Density-matrix bounds for H₂BBH as the B1–B2 bond stretches, (3e, 5o)

The model geometry is planar C2v, with these bond lengths in Å: B1–B2 1.58; B1–H1 1.19; B2–H2, B2–H3 1.21. Angles: B2–B1–H1 180°, H2–B2–B1 121°. From there B1–B2 is set to r = 1.3, 1.58, 1.9, 2.3, 2.7 and 3.2 Å, the pieces moving rigidly. At each point H is the Coulomb Hamiltonian of 3 electrons in the 5 natural orbitals of a ²B₁ CASSCF/cc-pVDZ solution, with 5 inner orbitals (4 a₁, 1 b₂) kept full. This finite model is defined by its integrals in double precision, and its lower bounds say nothing about the continuum.

Orbitals at 1.58 Å (C2v labels; main atomic weights):
1 (a₁): σ(B1–B2); B2 2p 38%, B1 2s 29%, B1 2p 23%
2 (b₁): π(B1–B2); B1 2p 68%, B2 2p 32%
3 (a₁): σ*(B1–B2); B1 2s 37%, B2 2p 27%, B2 2s 22%
4 (b₂): mixed; B1 2p 55%, H2/H3 1s 16%, non-valence 25%
5 (b₁): π*(B1–B2); B2 2p 61%, B1 2p 30%

E(r) is H's lowest doublet eigenvalue, in millihartree (mEh) from −51.019 hartree. The correlation energy will mean its depth below Φ, the high-spin determinant of these orbitals with most weight in that state. How do the lower bounds hold up along this path, and what do they prove about its shape?

Energy bounds are rounded outwards (lower ones down, upper ones up). The gaps and percentages that follow come from the printed numbers, and are rounded up where marked ≤.

⟨H⟩ is linear in the one- and two-electron density matrices (the moments), so its minimum under conditions that every state obeys is a lower bound, here certified in interval arithmetic. The minimizing moments are called the optimum. With annihilators a, occupations n = a†a and their total N, ⟨B†B⟩ ≥ 0 for any linear combination B of monomials aa (D), a†a† (Q) or a†a (G). For aaa (T1) or a†aa (T2), the three-electron terms cancel in ⟨B†B + BB†⟩ ≥ 0. With S_z = S = 1/2, the sum rules are ⟨X(N↑ − 2)⟩ = ⟨X(N↓ − 1)⟩ = ⟨XS₊⟩ = 0 for X = 1 or a†a.

Full CI gives the trial state Ψ (²B₁), which is numerically exact, so the gaps below are the lower bounds' own slack.
r | natural occupations | weight of Φ | correlation energy | E ≤
1.3 Å | 1.98 1.00 0.01 0.01 0.00 | 0.99 | 18.6 | 49.459
1.58 Å | 1.97 0.99 0.01 0.01 0.01 | 0.98 | 24.4 | −24.241
1.9 Å | 1.95 0.99 0.03 0.01 0.01 | 0.97 | 31.6 | −2.820
2.3 Å | 1.91 0.98 0.07 0.02 0.01 | 0.94 | 41.9 | 54.724
2.7 Å | 1.82 0.98 0.16 0.03 0.01 | 0.88 | 55.8 | 104.375
3.2 Å | 1.58 0.99 0.41 0.01 0.00 | 0.73 | 86.3 | 140.628

Lower bounds, with each gap as a share of the correlation energy:
r | DQ | DQG | DQG+T1 | DQG+T1+T2
1.3 Å | 39.35 (54%) | 49.410 (0.26%) | 49.432 (0.15%) | 49.458 (≤ 0.0054%)
1.58 Å | −41.26 (70%) | −24.388 (0.60%) | −24.290 (0.20%) | −24.242 (≤ 0.0041%)
1.9 Å | −28.1 (80%) | −3.155 (1.1%) | −2.896 (0.24%) | −2.821 (≤ 0.0032%)
2.3 Å | 19.2 (85%) | 54.065 (1.6%) | 54.601 (0.29%) | 54.723 (≤ 0.0024%)
2.7 Å | 59.7 (80%) | 103.605 (1.4%) | 104.177 (0.35%) | 104.374 (≤ 0.0018%)
3.2 Å | 93.5 (55%) | 140.352 (0.32%) | 140.486 (0.16%) | 140.627 (≤ 0.0012%)
mean seconds | 0.04 | 0.08 | 0.1 | 0.3

Next is the DQG optimum, uncertified. An eigenvalue is the least value of a condition's mean square over B with coefficients of norm 1 (– if above −10⁻⁵).
r | DQG gap | largest difference from Ψ's occupations | T1 eigenvalue | T2 eigenvalue | gap closed by T1
1.3 Å | 0.049 | 0.0001 | −0.00007 | −0.00009 | 45%
1.58 Å | 0.147 | 0.0004 | −0.00041 | −0.00053 | 67%
1.9 Å | 0.335 | 0.0012 | −0.00089 | −0.0011 | 77%
2.3 Å | 0.659 | 0.0028 | −0.0023 | −0.0031 | 81%
2.7 Å | 0.770 | 0.0069 | −0.0040 | −0.0060 | 74%
3.2 Å | 0.276 | 0.013 | −0.0016 | −0.0023 | 49%

At 1.58 Å, Ψ has the leading weights |21000⟩ 0.982, |01020⟩ 0.0068, |10101⟩ 0.0065 (digits are occupations of that point's natural orbitals, in order). The DQG optimum violates T2, for example on orbitals 3 [σ*(B1–B2)] and 4 [mixed]. For B = a†₄↑a₄↓a₃↑ (braces are anticommutators), {B†, B} = n₃↑(1−n₄↑)n₄↓ + (1−n₃↑)n₄↑(1−n₄↓) = n₄↑ − n₃↑n₄↑ + n₃↑n₄↓ − n₄↑n₄↓ has the rounded mean 0.00000 in Ψ, but −0.00011 in that optimum. Alone, this inequality gives E ≥ −24.380, closing 5.4% of the gap.

That optimum also violates T1, for example on orbitals 1 [σ(B1–B2)], 2 [π(B1–B2)], 3 [σ*(B1–B2)], 4 [mixed] and 5 [π*(B1–B2)]. Take B₁ = a₅↑a₄↓a₂↑ and B₂ = a₄↓a₃↑a₁↑.
rounded mean of | Ψ | DQG
{B₁†, B₁} = n₂↑n₄↓n₅↑ + (1−n₂↑)(1−n₄↓)(1−n₅↑) = 1 − n₂↑ − n₄↓ − n₅↑ + n₂↑n₄↓ + n₂↑n₅↑ + n₄↓n₅↑ | 0.001160 | 0.001167
{B₂†, B₂} = n₁↑n₃↑n₄↓ + (1−n₁↑)(1−n₃↑)(1−n₄↓) | 0.000572 | 0.000425
{B₁†, B₂} = −[n₄↓ + (1−n₄↓)]a†₂↑a†₅↑a₃↑a₁↑ = −a†₂↑a†₅↑a₃↑a₁↑ | 0.000791 | 0.000751
In the last column the cross term's size exceeds the Cauchy–Schwarz limit √(0.001167×0.000425) = 0.000704. For B = B₁ − 2B₂, ⟨B†B + BB†⟩ = 0.001167 + 4×0.000425 − 4×0.000751 = −0.000137, against 0.000284 in Ψ. Alone, this 2×2 block gives E ≥ −24.381, closing 4.8% of the gap.

At 2.7 Å, where the DQG gap is largest in mEh, Ψ has the leading weights |21000⟩ 0.883, |01200⟩ 0.051, |11100⟩ 0.035. The DQG optimum violates T2, for example on orbitals 1 [σ(B1–B2)], 2 [B1 2pπ], 3 [σ*(B1–B2)] and 5 [B1 2p]. Take B₁ = a†₁↓a₅↑a₃↑, B₂ = a†₅↓a₃↑a₁↑ and B₃ = a†₂↓a₅↑a₂↑, with {B₂†, B₃} = 0.
rounded mean of | Ψ | DQG
{B₁†, B₁} = (1−n₁↓)n₃↑n₅↑ + n₁↓(1−n₃↑)(1−n₅↑) = n₁↓ − n₁↓n₃↑ − n₁↓n₅↑ + n₃↑n₅↑ | 0.8835 | 0.8849
{B₂†, B₂} = n₁↑n₃↑(1−n₅↓) + (1−n₁↑)(1−n₃↑)n₅↓ | 0.0312 | 0.0279
{B₃†, B₃} = n₂↑(1−n₂↓)n₅↑ + (1−n₂↑)n₂↓(1−n₅↑) | 0.0283 | 0.0235
{B₁†, B₂} = [n₃↑ + (1−n₃↑)]a†₅↑a†₅↓a₁↓a₁↑ = a†₅↑a†₅↓a₁↓a₁↑ | −0.0676 | −0.0717
{B₁†, B₃} = −[n₅↑ + (1−n₅↑)]a†₂↓a†₃↑a₂↑a₁↓ = −a†₂↓a†₃↑a₂↑a₁↓ | 0.1431 | 0.1381
For B = B₁ + 2B₂ − 5B₃, the last column gives ⟨B†B + BB†⟩ = 0.8849 + 4×0.0279 + 25×0.0235 − 4×0.0717 − 10×0.1381 = −0.0838, against 0.0144 in Ψ. Alone, this 3×3 block gives E ≥ 103.688, closing 11% of the gap.

That optimum also violates T1, for example on orbitals 1 [σ(B1–B2)], 3 [σ*(B1–B2)] and 5 [B1 2p]. Take B₁ = a₅↓a₅↑a₃↑ and B₂ = a₃↑a₁↓a₁↑.
rounded mean of | Ψ | DQG
{B₁†, B₁} = n₃↑n₅↑n₅↓ + (1−n₃↑)(1−n₅↑)(1−n₅↓) = 1 − n₃↑ − n₅↑ − n₅↓ + n₃↑n₅↑ + n₃↑n₅↓ + n₅↑n₅↓ | 0.9060 | 0.9085
{B₂†, B₂} = n₁↑n₁↓n₃↑ + (1−n₁↑)(1−n₁↓)(1−n₃↑) | 0.0065 | 0.0047
{B₁†, B₂} = [n₃↑ + (1−n₃↑)]a†₅↑a†₅↓a₁↓a₁↑ = a†₅↑a†₅↓a₁↓a₁↑ | −0.0676 | −0.0717
In the last column the cross term's size exceeds the Cauchy–Schwarz limit √(0.9085×0.0047) = 0.0653. For B = B₁ + 11B₂, ⟨B†B + BB†⟩ = 0.9085 + 121×0.0047 − 22×0.0717 = −0.1002, against 0.2053 in Ψ. Alone, this 2×2 block gives E ≥ 103.618, closing 1.7% of the gap.

At 3.2 Å, Ψ has the leading weights |21000⟩ 0.726, |01200⟩ 0.141, |11100⟩ 0.119. The DQG optimum violates T2, for example on orbitals 1 [σ(B1–B2)], 2 [B1 2pπ], 3 [σ*(B1–B2)] and 4 [B2 2pπ]. Take B₁ = a†₃↓a₄↑a₁↑, B₂ = a†₁↓a₂↑a₁↑ and B₃ = a†₁↓a₄↑a₁↑.
rounded mean of | Ψ | DQG
{B₁†, B₁} = n₁↑(1−n₃↓)n₄↑ + (1−n₁↑)n₃↓(1−n₄↑) = n₃↓ − n₁↑n₃↓ + n₁↑n₄↑ − n₃↓n₄↑ | 0.1418 | 0.1397
{B₂†, B₂} = n₁↑(1−n₁↓)n₂↑ + (1−n₁↑)n₁↓(1−n₂↑) | 0.0245 | 0.0245
{B₃†, B₃} = n₁↑(1−n₁↓)n₄↑ + (1−n₁↑)n₁↓(1−n₄↑) | 0.0227 | 0.0229
{B₁†, B₂} = [n₁↑ + (1−n₁↑)]a†₁↓a†₄↑a₃↓a₂↑ = a†₁↓a†₄↑a₃↓a₂↑ | 0.0214 | 0.0241
{B₁†, B₃} = −[n₁↑n₄↑ − (1−n₁↑)(1−n₄↑)]a†₁↓a₃↓ = (1 − n₁↑ − n₄↑)a†₁↓a₃↓ | −0.0518 | −0.0520
{B₂†, B₃} = [n₁↑(1−n₁↓) − (1−n₁↑)n₁↓]a†₂↑a₄↑ = (n₁↑ − n₁↓)a†₂↑a₄↑ | −0.0168 | −0.0191
For B = B₁ + B₂ + 3B₃, the last column gives ⟨B†B + BB†⟩ = 0.1397 + 0.0245 + 9×0.0229 + 2×0.0241 − 6×0.0520 − 6×0.0191 = −0.0081, against 0.0018 in Ψ. Alone, this 3×3 block, the better of two tried, gives E ≥ 140.373, closing 7.6% of the gap.

One point's lower bound and another's upper bound enclose E(3.2 Å) − E(1.58 Å), which the trial energies put at 164.869.
conditions | at least | at most | width over that
DQG | 140.352 − (−24.241) = 164.593 | 140.628 − (−24.388) = 165.016 | 0.26%
DQG+T1 | 140.486 − (−24.241) = 164.727 | 140.628 − (−24.290) = 164.918 | 0.12%
DQG+T1+T2 | 140.627 − (−24.241) = 164.868 | 140.628 − (−24.242) = 164.87 | 0.0012%
DQG proves that 1.58 Å is the lowest of these points in this orbital space, whereas DQ cannot rule out 1.9 Å.